⁴⁴Ar in the d3/2–f7/2 shell model with pairing and quadrupole forces

⁴⁴Ar is modelled as two protons and ten neutrons outside an inert ³²S core, in the finite basis of the orbits 0d3/2 and 0f7/2 at ε = 0 and 2.9 MeV. They interact only through isovector pairing of time-reversed states, with G = 0.3 MeV (so that a J = 0 pair in one orbit gains (j + ½)G), and the force −0.07 MeV·(r₁r₂/b²)² P₂(cos θ₁₂) between distinct nucleons, for oscillator orbitals of length b. Bound the ground-state energy E, the lowest of 448 levels.

After allowing for any numerical error, bounds are rounded outwards (lower ones down, upper ones up). Gaps come from the printed numbers.

Diagonal elements of the interaction V, in MeV:
d3/2–d3/2, J = 0…3: −0.77, −0.03, 0.10, −0.03
d3/2–f7/2, J = 2…5: −0.16, 0.05, 0.14, −0.07 (T = 0) and −0.16, 0.05, 0.14, −0.07 (T = 1)
f7/2–f7/2, J = 0…7: −1.54, −0.27, −0.16, −0.02, 0.11, 0.18, 0.11, −0.16
Between J = 0 pairs in d3/2, f7/2, V ≈ [−0.77, −0.85; −0.85, −1.54].

Average over all determinants of protons (d3/2)², neutrons (d3/2)⁴ (f7/2)⁶. Pair counts times means of the unrounded V, isospin 0 then 1, are 5·(−0.0343) + 10·(−0.0428) for d3/2–d3/2 and 15·0.0054 for f7/2–f7/2, with a mean of 0 for the other 36 pairs. With Σε = 17.4, this centroid gives E ≤ 16.89.

H is the sum over 66 pairs of V + (ε₁ + ε₂)/11, whose lowest eigenvalues, with their (J, T), are at least −1.748 (0⁺, 1), −0.035 (1⁺, 0), −0.035 (3⁺, 0), −0.034 (0⁺, 1) and 0.102 (2⁺, 1). So E ≥ 66·(−1.748) ≥ −115.37. By Yang's bound one pair state holds at most 12·14/(2·24) = 7/2 pairs, so filling the multiplets gives E ≥ (21/2)·(−1.748) + (21/2)·(−0.035) + (49/2)·(−0.035) + (21/2)·(−0.034) + 10·0.102 ≥ −18.92.

Minimizing ⟨H⟩ over two-body density matrices that obey necessary conditions gives a lower bound. Coupled to good angular momentum, the matrix has 24 entries, with ⟨T²⟩ ≥ 20. D, Q and G require ⟨O†O⟩ ≥ 0 for O = aa, a†a† and a†a, and T1 and T2 require ⟨O†O + OO†⟩ ≥ 0 for a†a†a† and a†a†a, in blocks labelled by the rank, parity and isospin of O. Where a row's optimum clearly violates a block not yet imposed, one is named. The last row gives up isospin averaging, to fix exactly Z = 2 valence protons.
conditions | blocks, largest size | E ≥ | gap | violated eigenvalue | time
D | 16, 2 | −115.3513 | 4983% | G(1⁺, 0): −6.5 | 10 ms
DQ | 32, 2 | −114.2231 | 4940% | G(1⁺, 0): −5.0 | 20 ms
DG | 40, 2 | 13.2715 | 39% | Q(4⁻, 0): −0.13 | 30 ms
DQG | 56, 2 | 13.6039 | 26% | T2(5/2⁻, 1/2): −0.057 | 30 ms
+T1 | 89, 7 | 13.7497 | 21% | T2(3/2⁺, 1/2): −0.034 | 70 ms
+T2 | 128, 20 | 13.7653 | 20% | – | 0.2 s
+sharp Z | 142, 40 | 14.2805 | 0.31% | – | 0.9 s
From above, Hartree–Fock (0.1 s) gives 15.8323 and diagonalization in the better parity sector (228 states, 30 ms) gives 14.2886. So 14.2805 ≤ E ≤ 14.2886 MeV, with the lower bound from the +sharp Z row, whose own certificate isn't printed. Gaps to that upper bound are shares of 2.6014 MeV, the trial state's gain below the centroid.

In the trial state, the DQG certificate's squares make up its gap of 0.6847 MeV (G 63%, Q 28%, D 9%). Of its 24 G blocks, these matter most. Listed, from unrounded values, are the lowest eigenvalue at the DQ optimum, the MeV lost if the block is dropped, its squares' value in the trial state, and the main transitions in its leading square.
block | eigenvalue | loss | value | transitions
(3⁺, 0) | −5.00 | 2.9 | 0.03 | 57% d3/2→d3/2, 43% f7/2→f7/2
(2⁻, 0) | −5.00 | 1.7 | 0.003 | 98% f7/2→d3/2
(5⁻, 0) | −5.00 | 1.4 | 0.02 | 96% f7/2→d3/2
(1⁺, 0) | −5.00 | 1.3 | 0.01 | 100% f7/2→f7/2
(5⁺, 0) | −5.00 | 1.2 | 0.01 | 100% f7/2→f7/2
(7⁺, 0) | −5.00 | 0.57 | 0.01 | 100% f7/2→f7/2
(4⁻, 0) | −5.00 | 0.57 | 0.04 | 93% f7/2→d3/2, 7% d3/2→f7/2
(3⁻, 0) | −5.00 | 0.40 | 0.03 | 91% f7/2→d3/2, 9% d3/2→f7/2

The orbits' occupations (uncertified), and the number of pairs in the fullest J = 0 isotriplet, with I the total spin:
optimum | d3/2 | f7/2 | pairs | ⟨I²⟩
DQ | 4.00 | 8.00 | 66.00 | −1410.0
DQG | 6.21 | 5.79 | 2.46 | 0.0
+T1 | 6.34 | 5.66 | 2.37 | 0.0
+T2 | 6.33 | 5.67 | 2.38 | 0.0
Hartree–Fock | 6.00 | 6.00 | 2.00 | 10.0
diagonalization | 5.92 | 6.08 | 2.51 | 0

Neighbouring nuclei, with the same H, have these two lower bounds and upper bound:
nucleus | DQG | +T2, proton number fixed exactly | E ≤
⁴²Ar | 6.81 | 7.80 | 7.82
⁴³Ar | 10.06 | 10.89 | 11.89
⁴⁴Ar | 13.60 | 14.28 | 14.29
⁴⁵Ar | 17.43 | 18.88 | 18.90
Removing a neutron from ⁴⁴Ar changes E by −3.40 to −2.39 MeV. E(⁴³Ar) + E(⁴⁵Ar) − 2E(⁴⁴Ar) is between 1.19 and 2.23, so ⁴⁴Ar lies below its neighbours' mean.